Rydberg blockade on a 36-site patch of the square lattice, at detuning Δ = 6

36 atoms sit on a square grid of spacing 1 (dots are empty):
  .  .  .  1  2  .  .  .
  .  .  3  4  5  6  .  .
  7  8  9 10 11 12 13  .
 14 15 16 17 18 19 20 21
 22 23 24 25 26 27 28 29
  . 30 31 32 33 34 35 36
A radius of 1.6 blockades 110 pairs. No such pair may be doubly excited. In units of half the Rabi frequency, H = −Σ σˣᵢ − Δk on the allowed configurations, where k counts excited atoms and Δ = 6. Bound the lowest energy E₀.

Bounds, including those on Hψ/ψ, ⟨k⟩ and the cliques' levels, are rounded outwards (lower ones down, upper ones up). Widths come from the printed bounds.

Keeping the blockade only inside the cliques {1,3,4}, {2,5,6}, {7,8,14,15}, {9,10,16,17}, {11,12,18,19}, {13,20,21}, {22,23,30}, {24,25,31,32}, {26,27,33,34}, {28,29,35,36} enlarges the space, which can only lower the energy. Each clique is then a superatom whose drive grows as √size, with lowest level −(6 + √(36 + 4×4))/2 > −6.606 and −(6 + √(36 + 4×3))/2 > −6.465, so E₀ ≥ −6×6.606 − 4×6.465 = −65.496.

Off-diagonal elements are ≤ 0, so E₀ ≥ min Hψ/ψ for any ψ > 0 (Barta). The N(k) configurations with k excitations leave at most F(k) atoms free to be excited. Take ψ = 1.65ᵏ. Then Hψ/ψ (last column) is lowest for an excited set that leaves the most free:
k | N | such a set | its free atoms | F | −k/1.65 − 6k − 1.65F ≥
0 | 1 | {} | {1…36} | 36 | −59.4
1 | 36 | {7} | {1…6,9…13,16…36} | 32 | −59.41
2 | 520 | {7,22} | {1…6,9…13,16…21,24…29,31…36} | 29 | −61.07
3 | 3915 | {7,21,36} | {1…6,9,10,11,12,16,17,18,19,22…27,30…34} | 25 | −61.07
4 | 16,745 | {7,21,22,36} | {1…6,9,10,11,12,16,17,18,19,24,25,26,27,31,32,33,34} | 22 | −62.73
5 | 41,753 | {3,7,16,22,31} | {2,5,6,11,12,13,18,19,20,21,26,27,28,29,33,34,35,36} | 18 | −62.74
6 | 60,252 | {1,6,19,21,34,36} | {7,8,9,10,14,15,16,17,22,23,24,25,30,31,32} | 15 | −64.39
7 | 48,635 | {1,6,7,19,21,34,36} | {9,10,16,17,22,23,24,25,30,31,32} | 11 | −64.4
8 | 20,595 | {1,6,7,19,21,22,34,36} | {9,10,16,17,24,25,31,32} | 8 | −66.05
9 | 4113 | {1,6,7,9,19,21,22,34,36} | {24,25,31,32} | 4 | −66.06
10 | 298 | {1,6,7,9,18,20,22,24,33,35} | {} | 0 | −66.07
So this ψ gives E₀ ≥ −66.07. From above, ψ = 7.9ᵏ weights the rows by N×62.41ᵏ, mostly k = 8 (1.4%), k = 9 (17.8%) and k = 10 (80.7%). The unrounded weights give ⟨k⟩ ≥ 9.791, so E₀ ≤ −(6 + 2/7.9)⟨k⟩ ≤ −61.22.

Now let ψ be any function of k. Barta gives E₀ ≥ −65.99 if every ratio r(k) = ψ(k+1)/ψ(k) has F(k)r(k) ≤ 65.99 − 6k − k/r(k−1). Rounding each down:
  r(0) = 65.99/36 → 1.833
  r(1) = (65.99 − 6 − 1/1.833)/32 → 1.857
  r(2) = (65.99 − 12 − 2/1.857)/29 → 1.824
  r(3) = (65.99 − 18 − 3/1.824)/25 → 1.853
  r(4) = (65.99 − 24 − 4/1.853)/22 → 1.81
  r(5) = (65.99 − 30 − 5/1.81)/18 → 1.845
  r(6) = (65.99 − 36 − 6/1.845)/15 → 1.782
  r(7) = (65.99 − 42 − 7/1.782)/11 → 1.823
  r(8) = (65.99 − 48 − 8/1.823)/8 → 1.7
  r(9) = (65.99 − 54 − 9/1.7)/4 → 1.673
and finally 65.99 − 60 − 10/1.673 ≈ 0.013 ≥ 0. This is a tridiagonal eigenproblem with squared off-diagonals (k+1)F(k) = 36, 64, 87, 100, 110, 108, 105, 88, 72, 40. Rayleigh's upper bound replaces F(k) by its mean (k+1)N(k+1)/N(k), giving 36, 2²×520/36 ≈ 57.8, 3²×3915/520 ≈ 67.8, 4²×16745/3915 ≈ 68.4, 5²×41753/16745 ≈ 62.3, 6²×60252/41753 ≈ 52.0, 7²×48635/60252 ≈ 39.6, 8²×20595/48635 ≈ 27.1, 9²×4113/20595 ≈ 16.2, 10²×298/4113 ≈ 7.25.

Barta's and Rayleigh's bounds, each optimized separately, with parameters counted after symmetry and widths relative to the 2.6776 that driving provably gains below −60:
  ψ(k), from the two tridiagonal eigenvalues (10 parameters): [−65.9825, −61.2376], 177%
  a factor per excited atom (36 parameters, 4 s): [−65.3221, −62.4693], 107%
  × a function of k (45 parameters, 6 s): [−65.1402, −62.4699], 99.7%
  × a factor per free atom (79 parameters, 42 s): [−63.1470, −62.6257], 19%
  eigenvector (all 196,863 configurations, 4 s): [−62.6777, −62.6776]

Eigenvectors also give E₀ ≥ −60.2844 at Δ = 5.75 and −65.0786 at 6.25. By concavity in Δ, the ground state's ⟨k⟩ lies between 4(62.6776 − 60.2844) = 9.5728 and 4(65.0786 − 62.6776) = 9.604. So a measurement finds one of the 298 maximum independent sets with probability ≥ ⟨k⟩ − 9 ≥ 0.5728 (numerically 0.66).